CH₂⁷⁺ as an equilateral triangle: a lower bound from the local energy, built term by term

An electron moves around these fixed nuclei, with positions (x, y, z) in bohr:
  1: charge 6 at (0.002, 0, 0)
  2: charge 1 at (−0.171, 0.1, 0)
  3: charge 1 at (−0.171, −0.1, 0)
E is the ground-state energy. In atomic units, without the constant repulsion between the nuclei, H = −∇²/2 + V, where V is the sum over the nuclei of −(charge)/(distance from the nucleus). Write Δ for ∇².
A variational calculation with many Gaussians gives E ≈ −26.511 (computed). The task is to prove a lower bound without a basis set.

Terms that are alike share a coefficient, and are written as sums:
  Σ is over all the nuclei
  Σ_A is over nucleus 1
  Σ_B is over nuclei 2 and 3
  Σ_K is over the pairs (1, 2) and (1, 3), 0.20 apart
  Σ_L is over the pair (2, 3), 0.20 apart
  Σ_T is over the triple (1, 2, 3)
Inside a sum, a, b and d are the electron's distances from the first, second and third nucleus. So |∇a| = 1 and Δa = 2/a, and c = ∇a·∇b is the cosine of the angle between the directions to the two nuclei. Also r² = x² + y² + z².

The local energy of φ = exp(−S) is
  W = Hφ/φ = V + ΔS/2 − |∇S|²/2.
For any state ψ, integration by parts gives ⟨ψ|H − W|ψ⟩ = ∫|∇ψ − ψ∇φ/φ|²/2 ≥ 0, so E ≥ inf W (Barta's inequality). Here S must be finite inside the region. It may have cusps, but no kink across a surface, which would add a delta function to W. W is concave in the coefficients of S, so optimizing them is a convex problem with one constraint for each configuration, and only a few constraints are active. Adding a multiple of f to S changes W at the rate Δf/2 − ∇S·∇f. It can raise the best bound by at most its coefficient times the sum of these rates, weighted by the active constraints' Lagrange multipliers. Limits are for ε → 0⁺. Where W diverges, the constraint is that its leading coefficient is not negative, and the rates are those of that coefficient. The rates use the printed coefficients. Multipliers and optimized values are only computed. The multipliers add up to 1, apart from those where W diverges, and negligible ones are left out. “Proved” means that W ≥ the bound was verified for all configurations by interval arithmetic on boxes, with 1/r as a coordinate far away, and with each pole bounded through its coefficient. Proved bounds are rounded down, and the gaps and their percentages come from the bounds and E as printed.

Start with S = α Σ_A(a) + β Σ_B(a), a product of orbitals on all the nuclei. W's poles at the nuclei must not be negative, so α ≥ 6 and β ≥ 1. But far away all the ∇a are parallel, so |∇S|² tends to at least 64, and the best bound is only −32. S needs each cusp only near its own nucleus.

Each new term comes from a scan of simple ones, with additive constants sized from the variational calculation. Every candidate in turn is added, with all the coefficients roughly optimized, and one is picked by how close its bound comes to the computed E, with a penalty for a long formula. The other candidates shown are sampled afterwards, favouring those that gain, but leaving out any that beat it or nearly tie. Pairs of the candidates shown are tried too, though some may be skipped. A pair is kept only if it looks clearly better than those tried that include the term picked and have no tiny coefficient. The search also tries dropping a term that it added earlier, or changing any additive constant in it. These tries are reported only when they are adopted.

Round 1. About 190 candidates are tried for a term γf, including these:
  f = ln(5 Σ_A(exp(−8a)) + Σ_B(exp(−8a))).
  f = ln(5 Σ_A(exp(−5a)) + Σ_B(exp(−5a))).
  f = ln(Σ(1/(1 + a)²)), for which, with m for the sum, ∇m = Σ((−2/(1 + a)³)∇a), Δm = Σ(6/(1 + a)⁴ − 4/(a(1 + a)³)) and Δf = Δm/m − |∇m|²/m².
  f = 1/Σ(a), for which, with m for the sum, ∇m = Σ((1)∇a), Δm = Σ(2/a) and Δf = 2|∇m|²/m³ − Δm/m².
  f = Σ_L(1/(a + b)), Δf = Σ_L(−2/(a(a + b)²) − 2/(b(a + b)²) + 4(1 + c)/(a + b)³).
  f = x/√(0.01 + r²), Δf = 3r²x/((0.01 + r²)²√(0.01 + r²)) − 5x/((0.01 + r²)√(0.01 + r²)).
  f = Σ_B(ln(0.05 + a)), Δf = Σ_B(2/(a(0.05 + a)) − 1/(0.05 + a)²).
With all the coefficients optimized again:
  f | best γ | bound
  ln(5 Σ_A(exp(−8a)) + Σ_B(exp(−8a))) | −0.25 | −27.3
  ln(5 Σ_A(exp(−5a)) + Σ_B(exp(−5a))) | −0.58 | −27.1
  ln(Σ(1/(1 + a)²)) | −2.0 | −29.0
  1/Σ(a) | −0.013 | −30.9
  Σ_L(1/(a + b)) | −0.0048 | −30.7
  x/√(0.01 + r²) | no gain (meaning under about 1% of what is left to gain)
  Σ_B(ln(0.05 + a)) | 0.0089 | −30.5
Keep ln(5 Σ_A(exp(−5a)) + Σ_B(exp(−5a))), so that S = α Σ_A(a) + β Σ_B(a) + γ ln(5 Σ_A(exp(−5a)) + Σ_B(exp(−5a))).
With γ = −0.58, β = 0.27 and α = 3.59, E ≥ −27.1 is proved, which leaves a gap of 0.59 to the computed E.
At the optimum, the active constraints are:
  (1) (−0.12, 0, 0.16), 0.20 from nuclei 1, 2 and 3: multiplier 0.57
  (2) (0.1, 0, 0), 0.098 from nucleus 1: multiplier 0.34
  (3) (−0.27, 0, 0), 0.14 from nuclei 2 and 3: multiplier 0.09

Round 2. About 170 candidates are tried for a term δf, including these:
  f = Σ_K(ab/(0.5 + a + b)), Δf = Σ_K(2a/(b(0.5 + a + b)) + 2b/(a(0.5 + a + b)) + 2c/(0.5 + a + b) − 2a(2 + c)/(0.5 + a + b)² − 2b(2 + c)/(0.5 + a + b)² + 4ab(1 + c)/(0.5 + a + b)³).
  f = Σ_T(abd/(a + b + d)³).
  f = Σ_K(a/(0.5 + b)), Δf = Σ_K(2/(a(0.5 + b)) − 2a/(b(0.5 + b)²) − 2c/(0.5 + b)² + 2a/(0.5 + b)³).
  f = ln(0.1 + r²), Δf = 6/(0.1 + r²) − 4r²/(0.1 + r²)².
With all the coefficients optimized again:
  f | rates at (1), (2), (3) | weighted sum | best δ | bound
  Σ_K(ab/(0.5 + a + b)) | −0.046, 1.9, 0.87 | 0.70 | 0.67 | −26.72
  Σ_T(abd/(a + b + d)³) | −0.48, −0.12, −0.48 | −0.36 | −0.19 | −27.03
  Σ_K(a/(0.5 + b)) | −5.8, 6.5, −14 | −2.4 | −0.14 | −26.78
  ln(0.1 + r²) | −0.75, 13, −7.8 | 3.3 | 0.031 | −27.03
Keep Σ_K(ab/(0.5 + a + b)), so that S = α Σ_A(a) + β Σ_B(a) + γ ln(5 Σ_A(exp(−5a)) + Σ_B(exp(−5a))) + δ Σ_K(ab/(0.5 + a + b)).
With δ = 0.7, γ = −0.37, β = 0.275 and α = 4.07, E ≥ −26.73 is proved, which leaves a gap of 0.22.
At the optimum, the active constraints are:
  (1) (0.146, 0, 0), 0.14 from nucleus 1: multiplier 0.46
  (2) (−0.33, 0, 0), 0.19 from nuclei 2 and 3: multiplier 0.33
  (3) (−0.08, 0, 0.04), 0.091 from nucleus 1: multiplier 0.21

Round 3. About 160 candidates are tried for a term ηf, including these:
  f = ln(1.5 Σ_A(exp(−12a)) + Σ_B(exp(−12a))).
  f = ln(Σ(1/(0.1 + a²))), for which, with m for the sum, ∇m = Σ((−2a/(0.1 + a²)²)∇a), Δm = Σ(8a²/(0.1 + a²)³ − 6/(0.1 + a²)²) and Δf = Δm/m − |∇m|²/m².
  f = ln(Σ(1/(0.5 + a)⁴)), for which, with m for the sum, ∇m = Σ((−4/(0.5 + a)⁵)∇a), Δm = Σ(20/(0.5 + a)⁶ − 8/(a(0.5 + a)⁵)) and Δf = Δm/m − |∇m|²/m².
  f = z²/(0.05 + r²), Δf = 2/(0.05 + r²) − 14z²/(0.05 + r²)² + 8r²z²/(0.05 + r²)³.
  f = z²/(0.1 + r²), Δf = 2/(0.1 + r²) − 14z²/(0.1 + r²)² + 8r²z²/(0.1 + r²)³.
  f = (x³ − 3xy²)/(0.05 + r²)³, Δf = −54x³/(0.05 + r²)⁴ + 162xy²/(0.05 + r²)⁴ + 48r²x³/(0.05 + r²)⁵ − 144r²xy²/(0.05 + r²)⁵.
One more from the sample is left out, because its weighted sum of rates is unreliable.
With all the coefficients optimized again:
  f | rates at (1), (2), (3) | weighted sum | best η | bound
  ln(1.5 Σ_A(exp(−12a)) + Σ_B(exp(−12a))) | 6.4, 28, −29 | 6.1 | 0.016 | −26.672
  ln(Σ(1/(0.1 + a²))) | 4.1, 2.0, −22 | −2.1 | −0.060 | −26.629
  ln(Σ(1/(0.5 + a)⁴)) | 12, 13, −26 | 4.4 | 0.027 | −26.608
  z²/(0.05 + r²) | 14, 6.3, 11 | 11 | 0.0024 | −26.703
  z²/(0.1 + r²) | 8.2, 4.8, 6.4 | 6.7 | 0.0051 | −26.697
  (x³ − 3xy²)/(0.05 + r²)³ | −2900, 390, 1400 | −910 | −0.0000048 | −26.720
Keep ln(Σ(1/(0.5 + a)⁴)), so that S = α Σ_A(a) + β Σ_B(a) + γ ln(5 Σ_A(exp(−5a)) + Σ_B(exp(−5a))) + δ Σ_K(ab/(0.5 + a + b)) + η ln(Σ(1/(0.5 + a)⁴)).
With η = 0.027, δ = 0.62, γ = −0.443, β = 0.28 and α = 3.9, E ≥ −26.613 is proved, which leaves a gap of 0.10.
At the optimum, the active constraints are:
  (1) (0.14, 0, 0), 0.14 from nucleus 1: multiplier 0.46
  (2) (−0.07, 0.1, 0), 0.10 from nucleus 2: multiplier 0.34
  (3) (−0.36, 0, 0), 0.21 from nuclei 2 and 3: multiplier 0.16
  (4) (1/ε, 0, 0), far away: multiplier 0.04

Round 4. About 150 candidates are tried for a term ζf, including these:
  f = ln(Σ(1/(0.1 + a²))).
  f = Σ_K(ab/(0.05 + a + b)), Δf = Σ_K(2a/(b(0.05 + a + b)) + 2b/(a(0.05 + a + b)) + 2c/(0.05 + a + b) − 2a(2 + c)/(0.05 + a + b)² − 2b(2 + c)/(0.05 + a + b)² + 4ab(1 + c)/(0.05 + a + b)³).
  f = Σ_A(√(0.01 + a²)), Δf = Σ_A(3/√(0.01 + a²) − a²/((0.01 + a²)√(0.01 + a²))).
  f = Σ_A(√(0.05 + a²)), Δf = Σ_A(3/√(0.05 + a²) − a²/((0.05 + a²)√(0.05 + a²))).
  f = Σ_L((a − b)²/(a + b)²), Δf = Σ_L(4(a − b)/(a(a + b)²) − 4(a − b)/(b(a + b)²) + 4(1 − c)/(a + b)² − 4(a − b)²/(a(a + b)³) − 4(a − b)²/(b(a + b)³) + 12(1 + c)(a − b)²/(a + b)⁴).
One more from the sample is left out, because its weighted sum of rates is unreliable.
With all the coefficients optimized again:
  f | rates at (1), (2), (3), (4) | weighted sum | best ζ | bound
  ln(Σ(1/(0.1 + a²))) | 3.4, −15, 5.0, 0 | −2.7 | −0.030 | −26.575
  Σ_K(ab/(0.05 + a + b)) | −0.99, 1.5, −2.5, −7.3 | −0.64 | −0.061 | −26.571
  Σ_A(√(0.01 + a²)) | 1.2, 3.2, −3.8, −7.3 | 0.74 | 0.043 | −26.581
  Σ_A(√(0.05 + a²)) | 1.5, 2.7, −3.1, −7.3 | 0.82 | 0.030 | −26.596
  Σ_L((a − b)²/(a + b)²) | 0.88, −16, 4.8, 0 | −4.3 | no gain
Keep Σ_K(ab/(0.05 + a + b)), so that S = α Σ_A(a) + β Σ_B(a) + γ ln(5 Σ_A(exp(−5a)) + Σ_B(exp(−5a))) + δ Σ_K(ab/(0.5 + a + b)) + η ln(Σ(1/(0.5 + a)⁴)) + ζ Σ_K(ab/(0.05 + a + b)).
With ζ = −0.06, η = 0.025, δ = 0.65, γ = −0.465, β = 0.2726 and α = 3.83, E ≥ −26.574 is proved, which leaves a gap of 0.063.
At the optimum, the active constraints are:
  (1) (−0.4, 0, 0), 0.25 from nuclei 2 and 3: multiplier 0.39
  (2) (−0.1, 0, 0.08), 0.13 from nucleus 1: multiplier 0.32
  (3) (0.1, 0, 0), 0.098 from nucleus 1: multiplier 0.24
  (4) (1/ε, 0, 0), far away: multiplier 0.05
  (5) (0.002 + ε, 0, 0), on nucleus 1: εW → α − 4.36γ + 0.571δ − 5.26η + 1.6ζ − 6 (to three digits), multiplier 0.62

Round 5. About 140 candidates are tried for a term κf, including these:
  f = Σ_L((a − b)²/(a + b)²).
  f = x/(0.01 + r²), Δf = 8r²x/(0.01 + r²)³ − 10x/(0.01 + r²)².
  f = (x³ − 3xy²)/(0.01 + r²)³, Δf = −54x³/(0.01 + r²)⁴ + 162xy²/(0.01 + r²)⁴ + 48r²x³/(0.01 + r²)⁵ − 144r²xy²/(0.01 + r²)⁵.
  f = x²/√(0.1 + r²), Δf = −7x²/((0.1 + r²)√(0.1 + r²)) + 3r²x²/((0.1 + r²)²√(0.1 + r²)) + 2/√(0.1 + r²).
With all the coefficients optimized again:
  f | rates at (1), (2), (3), (4), (5) | weighted sum | best κ | bound
  Σ_L((a − b)²/(a + b)²) | 2.6, 22, 1.4, 0, 0 | 8.4 | no gain
  x/(0.01 + r²) | −19, 300, −750, 0, 0 | −91 | −0.000023 | −26.570
  (x³ − 3xy²)/(0.01 + r²)³ | −260, 22000, −94000, 0, 0 | −16000 | −0.00000014 | −26.570
  x²/√(0.1 + r²) | −8.6, 0.027, −1.9, −7.3, 0 | −4.2 | −0.0080 | −26.554
Keep x²/√(0.1 + r²), so that S = α Σ_A(a) + β Σ_B(a) + γ ln(5 Σ_A(exp(−5a)) + Σ_B(exp(−5a))) + δ Σ_K(ab/(0.5 + a + b)) + η ln(Σ(1/(0.5 + a)⁴)) + ζ Σ_K(ab/(0.05 + a + b)) + κx²/√(0.1 + r²).
With κ = −0.008, ζ = −0.075, η = 0.017, δ = 0.728, γ = −0.4283, β = 0.2744 and α = 3.9272, E ≥ −26.555 is proved, which leaves a gap of 0.044.
At the optimum, the active constraints are:
  (1) (−0.006, 0.126, 0), 0.13 from nucleus 1: multiplier 0.65
  (2) (−0.41, 0, 0), 0.26 from nuclei 2 and 3: multiplier 0.22
  (3) (0.15, 0.62, 0), 0.61 from nucleus 2: multiplier 0.11
  (4) (0.13, 0, 0), 0.13 from nucleus 1: multiplier 0.02
  (5) (0.002 + ε, 0, 0), on nucleus 1: εW → α − 4.36γ + 0.571δ − 5.26η + 1.6ζ − 6 (to three digits), multiplier 0.79

Round 6. About 130 candidates are tried for a term νf, including these:
  f = 1/(0.01 + r²), Δf = 8r²/(0.01 + r²)³ − 6/(0.01 + r²)².
  f = Σ_K(1/(0.01 + ab)), Δf = Σ_K(−2a/(b(0.01 + ab)²) − 2b/(a(0.01 + ab)²) − 2c/(0.01 + ab)² + 2a²/(0.01 + ab)³ + 2b²/(0.01 + ab)³ + 4abc/(0.01 + ab)³).
  f = Σ_A(1/(0.01 + a²)), Δf = Σ_A(8a²/(0.01 + a²)³ − 6/(0.01 + a²)²).
  f = ln(Σ(exp(−12a))), for which, with m for the sum, ∇m = Σ((−12 exp(−12a))∇a), Δm = Σ((144 − 24/a) exp(−12a)) and Δf = Δm/m − |∇m|²/m².
Two more from the sample are left out, because their weighted sums of rates are unreliable.
With all the coefficients optimized again:
  f | rates at (1), (2), (3), (4), (5) | weighted sum | best ν | bound
  1/(0.01 + r²) | 1600, 200, 57, 1800, 0 | 1100 | 0.0000088 | −26.548
  Σ_K(1/(0.01 + ab)) | 1700, 730, 100, 2400, −4000 | −1800 | −0.0000071 | −26.548
  Σ_A(1/(0.01 + a²)) | 1500, 200, 58, 1800, 0 | 1100 | 0.0000085 | −26.548
  ln(Σ(exp(−12a))) | 0.55, 42, 66, −0.43, −10 | 8.9 | 0.0039 | −26.542
Keep ln(Σ(exp(−12a))), so that S = α Σ_A(a) + β Σ_B(a) + γ ln(5 Σ_A(exp(−5a)) + Σ_B(exp(−5a))) + δ Σ_K(ab/(0.5 + a + b)) + η ln(Σ(1/(0.5 + a)⁴)) + ζ Σ_K(ab/(0.05 + a + b)) + κx²/√(0.1 + r²) + ν ln(Σ(exp(−12a))).
With ν = 0.004, κ = −0.01, ζ = −0.096, η = 0.009, δ = 0.773, γ = −0.437, β = 0.2638 and α = 3.8964, E ≥ −26.543 is proved, which leaves a gap of 0.032.

In all, S = 3.8964 Σ_A(a) + 0.2638 Σ_B(a) − 0.437 ln(5 Σ_A(exp(−5a)) + Σ_B(exp(−5a))) + 0.773 Σ_K(ab/(0.5 + a + b)) + 0.009 ln(Σ(1/(0.5 + a)⁴)) − 0.096 Σ_K(ab/(0.05 + a + b)) − 0.01x²/√(0.1 + r²) + 0.004 ln(Σ(exp(−12a)))
gives E ≥ −26.543. The gap is 0.12% of the binding energy, −E.